Densest packings on the tetragonal lattice of chains that avoid given separations

The infinite tetragonal lattice of chains consists of the integer points (x, y, z), with metric R² = 3x² + 3y² + z². Each site has an occupation n = 0 or 1. Pairs fall into symmetry classes, and no two particles may form a pair of an excluded class.

class | R² | example | pairs per site
1 | 1 | (0,0,0) to (0,0,1) | 1
2 | 3 | (0,0,0) to (1,0,0) | 2
3 | 4 | (0,0,0) to (1,0,1), Δz = ±1 | 4
3′ | 4 | (0,0,0) to (0,0,2), Δz = ±2 | 1
4 | 6 | (0,0,0) to (1,1,0) | 2
5 | 7 | (0,0,0) to (1,0,2), Δz = ±2 | 4
5′ | 7 | (0,0,0) to (1,1,1), Δz = ±1 | 4
6 | 9 | (0,0,0) to (0,0,3) | 1

Bound the greatest density θ of this hard-core gas, over all configurations, when the excluded classes are {1, 2, 3, 3′, 4}, {1, 2, 3, 3′, 4, 5}, {1, 2, 3, 3′, 4, 5, 5′} or {1, 2, 3, 3′, 4, 5, 5′, 6}.

An inequality that holds in every state of a small cluster can be averaged over all the cluster's symmetry images. That makes it a linear constraint on θ = ⟨n⟩ and on each class's P = ⟨nᵢnⱼ⟩ in any configuration, periodic or not. Below, a, b, c, … are the values on a cluster's sites, in order, and brackets give the classes of their pairs.

Excluding {1, 2, 3, 3′, 4}.
On the pair a (0,0,0), b (0,0,1) [excluded], ⟨(1−a)(1−b)⟩ = 1 − 2θ ≥ 0. Hence θ ≤ 1/2.
On the right triangle a (0,0,0), b (1,0,0), c (0,0,1) [all pairs excluded], only one particle fits, so 1 − 3θ ≥ 0. Hence θ ≤ 1/3.
On (0,0,0), (1,1,1), (0,0,2) [ac excluded; ab, bc in a further class 5′, with R² = 7], the integer N = a−b+c has ⟨N⟩ = θ and ⟨N²⟩ = 3θ − 4P₅′, so N(N−1) ≥ 0 gives θ − 2P₅′ ≥ 0. On a (0,0,0), b (1,0,0), c (0,1,0), d (1,1,0), e (0,0,1), f (1,0,1), g (0,1,1), k (1,1,1) [ab, ac, ad, ae, af, ag, bc, bd, be, bf, bk, cd, ce, cg, ck, df, dg, dk, ef, eg, ek, fg, fk, gk excluded; ak, bg, cf, de in 5′], N = a+b+c+d+e+f+g+k has ⟨N⟩ = 8θ and ⟨N²⟩ = 8θ + 8P₅′, so (N−1)(N−2) ≥ 0 gives 1 − 8θ + 4P₅′ ≥ 0. Adding these two with weights 2 and 1 cancels P₅′ and leaves 1 − 6θ ≥ 0. Hence θ ≤ 1/6.
With particles only where 2x + 3y − z ≡ 0 mod 6 (6-site cell, space group C2/m), θ = 1/6 is attained.

Excluding {1, 2, 3, 3′, 4, 5}. The bound θ ≤ 1/6 still holds.
With particles only where x + 3y + 2z ≡ 0 mod 6 (6-site cell, space group C2/m), θ = 1/6 is attained.

Excluding {1, 2, 3, 3′, 4, 5, 5′}.
On a (0,0,0), b (1,0,0), c (0,1,0), d (1,1,0), e (0,0,1), f (1,0,1), g (0,1,1), k (1,1,1) [all pairs excluded], only one particle fits, so 1 − 8θ ≥ 0. Hence θ ≤ 1/8.
With particles only at (0,0,0), with periods (1,1,2), (1,−1,2), (−1,1,2) (8-site cell, space group I4/mmm), θ = 1/8 is attained.

Excluding {1, 2, 3, 3′, 4, 5, 5′, 6}. The bound θ ≤ 1/8 still holds.
With the same packing, θ = 1/8 is attained.

excluded classes | sites in the largest cluster that the bound uses | upper bound | packing's density | gap relative to that density
{1, 2, 3, 3′, 4} | 8 | 1/6 | 1/6 | 0
{1, 2, 3, 3′, 4, 5} | 8 | 1/6 | 1/6 | 0
{1, 2, 3, 3′, 4, 5, 5′} | 8 | 1/8 | 1/8 | 0
{1, 2, 3, 3′, 4, 5, 5′, 6} | 8 | 1/8 | 1/8 | 0